Klein–Gordon levels of a spinless particle in the soft-core Coulomb potential, from both sides

In the continuum in three dimensions (ħ = c = 1, unit mass), (E − V)²ψ = (1 − ∇²)ψ with V = −0.4/√(r² + 25). Bound the lowest positive E for ℓ = 0, ℓ = 1 and ℓ = 2. Errors are relative to the binding energy 1 − E.

Bounds are rounded outwards (lower ones down, upper ones up). Errors come from the printed numbers.

In each sector, and for any φ(r), completing a square gives 1 − ∇² ≥ M = 1 + φ′ + (2ℓ + 2)φ/r − φ². A solution needs (E − V)² ≥ M somewhere, and V ≤ 0, so E ≥ inf L with L = V + √M. From above, a trial energy E < 1 is at or above the level once ⟨(E − V)²⟩ ≥ 1 + ⟨p²⟩ in some state, so any reduced radial function u gives E ≤ ⟨V⟩ + √(1 + ⟨p²⟩ − ⟨V²⟩ + ⟨V⟩²). From a simple start, and with coefficients from convex optimization, each step adds the term that does best and can be rounded and proved in interval arithmetic, with near ties going to the shorter formula. A few of the others, picked by rank, are compared with it, using unrounded and uncertified optima. The tables give L at a few radii, the lower bound's error, and the time to round and prove it. Errors are measured from the middle of a validated node count's interval.

Take ℓ = 0. As V ≥ −0.4/r, N = ½ + √(0.25 − 0.16) ≈ 0.800000 gives E ≥ N/√(N² + 0.16) ≥ 0.8944 (240%).
1. With φ = 0.17, M = 0.34/r + 0.9711 and L ≥ 0.9625, tightest at r ≈ 5.6.
2. Adding e^(−0.2r) removes 96% of the error. That gain would be 89% as large with r/(4 + r²) and 45% with r/√(400 + r²). With φ = 0.2112 − 0.211e^(−0.2r), M = 0.4224/r + 0.95539456 − 0.422e^(−0.2r)/r + 0.1313264e^(−0.2r) − 0.044521e^(−0.4r) and L ≥ 0.96865, tightest at r ≈ 5.8.
3. Adding r/(4 + r²) removes 54% of the error. That gain would be 95% as large with e^(−2r) and 41% with 1/(20 + r). With φ = 0.214 − 0.21e^(−0.2r) − 0.035r/(4 + r²), M = 0.428/r + 0.954204 − 0.42e^(−0.2r)/r + 0.13188e^(−0.2r) − 0.0441e^(−0.4r) − 0.105/(4 + r²) + 0.01498r/(4 + r²) − 0.0147r e^(−0.2r)/(4 + r²) + 0.068775r²/(4 + r²)² and L ≥ 0.9688, tightest at r ≈ 12.
A node count gives 0.96892767 < E < 0.96892768.
step | L(2) | L(4.3) | L(7.8) | L(13) | L(20) | error | time
1 | 0.9939 | 0.9641 | 0.9641 | 0.9699 | 0.9746 | 21% | 10 ms
2 | 0.97128 | 0.96876 | 0.96866 | 0.96877 | 0.96980 | 0.89% | 80 ms
3 | 0.96902 | 0.96883 | 0.96892 | 0.96883 | 0.96967 | 0.41% | 0.1 s
u = r e^(−0.16r) has ⟨p²⟩ = 16/625 = 0.0256, ⟨V⟩ ≈ −0.042797 and ⟨V²⟩ ≈ 0.002081, so the root is about 1.012596 and E ≤ 0.96980 (2.8%). u = r e^(−0.236√(r² + 64)) has ⟨p²⟩ ≈ 0.02669350, ⟨V⟩ ≈ −0.04422702 and ⟨V²⟩ ≈ 0.00215088, so the root is about 1.01316270 and E ≤ 0.9689357 (0.026%). The Schrödinger level, near 0.969113 with its rest mass, is too high by about 0.60%.

Take ℓ = 1. As V ≥ −0.4/r, N = ½ + √(2.25 − 0.16) ≈ 1.94568 gives E ≥ N/√(N² + 0.16) ≥ 0.9795 (30%).
1. With φ = 0.16, M = 0.64/r + 0.9744 and L ≥ 0.983, tightest at r ≈ 12.
2. Adding r/√(100 + r²) removes 90% of the error. That gain would be 98% as large with e^(−0.2r). With φ = 0.07 + 0.1022r/√(100 + r²), M = 0.28/r + 0.9951 + 0.511/√(100 + r²) − 0.014308r/√(100 + r²) − 0.01044484r²/(100 + r²) − 0.1022r²/(100 + r²)^(3/2) and L ≥ 0.98415, tightest at r ≈ 9.1 and 21.
3. Adding r/√(25 + r²) removes 77% of the error. That gain would be 71% as large with r e^(−0.5r). The constant drops out. With φ = 0.07r/√(100 + r²) + 0.10012r/√(25 + r²), M = 1 + 0.5006/√(25 + r²) + 0.35/√(100 + r²) − 0.0100240144r²/(25 + r²) − 0.0140168r²/√(2500 + 125r² + r⁴) − 0.0049r²/(100 + r²) − 0.10012r²/(25 + r²)^(3/2) − 0.07r²/(100 + r²)^(3/2) and L ≥ 0.984254, tightest at r ≈ 5.8 and 17.
A node count gives 0.98428442 < E < 0.98428443.
step | L(5) | L(9.4) | L(15) | L(23) | L(40) | error | time
1 | 0.9934 | 0.9835 | 0.9832 | 0.9841 | 0.9853 | 8.2% | 20 ms
2 | 0.98578 | 0.98416 | 0.98418 | 0.98416 | 0.98429 | 0.86% | 60 ms
3 | 0.984270 | 0.984297 | 0.984261 | 0.984285 | 0.984506 | 0.19% | 0.1 s
u = r² e^(−0.15r) has ⟨p²⟩ = 9/400 = 0.0225, ⟨V⟩ ≈ −0.026716 and ⟨V²⟩ ≈ 0.000835, so the root is about 1.011127 and E ≤ 0.98442 (0.86%). u = r^2.39 e^(−0.179r) has ⟨p²⟩ ≈ 0.02266299, ⟨V⟩ ≈ −0.02692881 and ⟨V²⟩ ≈ 0.00083104, so the root is about 1.01121566 and E ≤ 0.9842869 (0.016%).

Take ℓ = 2. As V ≥ −0.4/r, N = ½ + √(6.25 − 0.16) ≈ 2.96779 gives E ≥ N/√(N² + 0.16) ≥ 0.99103 (7.5%).
1. With φ = 0.126, M = 0.756/r + 0.984124 and L ≥ 0.99146, tightest at r ≈ 24.
2. Adding r/√(100 + r²) removes 95% of the error. That gain would be 90% as large with e^(−0.1r). With φ = 0.063 + 0.06463r/√(100 + r²), M = 0.378/r + 0.996031 + 0.45241/√(100 + r²) − 0.00814338r/√(100 + r²) − 0.0041770369r²/(100 + r²) − 0.06463r²/(100 + r²)^(3/2) and L ≥ 0.991643, tightest at r ≈ 13 and 30.
3. Adding r e^(−0.2r) removes 41% of the error. That gain would be 44% as large with r/√(25 + r²). With φ = 0.054 + 0.07403r/√(100 + r²) + 0.0015r e^(−0.2r), φ′ + 6φ/r = 0.324/r + 0.14806(350 + 3r²)/(100 + r²)^(3/2) + 0.0003(35 − r)e^(−0.2r) and L ≥ 0.9916471, tightest at r ≈ 15 and 38.
A node count gives 0.991652931 < E < 0.991652932.
step | L(10) | L(18) | L(27) | L(39) | L(60) | error | time
1 | 0.99365 | 0.99157 | 0.99148 | 0.99158 | 0.99172 | 2.3% | 20 ms
2 | 0.9916904 | 0.9916497 | 0.9916437 | 0.9916483 | 0.9916740 | 0.12% | 0.1 s
3 | 0.9916931 | 0.9916482 | 0.9916485 | 0.9916471 | 0.9916550 | 0.070% | 0.2 s
u = r³ e^(−0.12r) has ⟨p²⟩ = 9/625 = 0.0144, ⟨V⟩ ≈ −0.0154896 and ⟨V²⟩ ≈ 0.0002791, so the root is about 1.0071548 and E ≤ 0.991666 (0.16%). u = r^3.24 e^(−0.132r) has ⟨p²⟩ ≈ 0.014955718, ⟨V⟩ ≈ −0.015778542 and ⟨V²⟩ ≈ 0.000286286, so the root is about 1.007431583 and E ≤ 0.99165305 (0.0014%).

Without the node counts, the best bounds above put the steps from one of these levels to the next between 0.01531 and 0.01549, and between 0.007360 and 0.007400.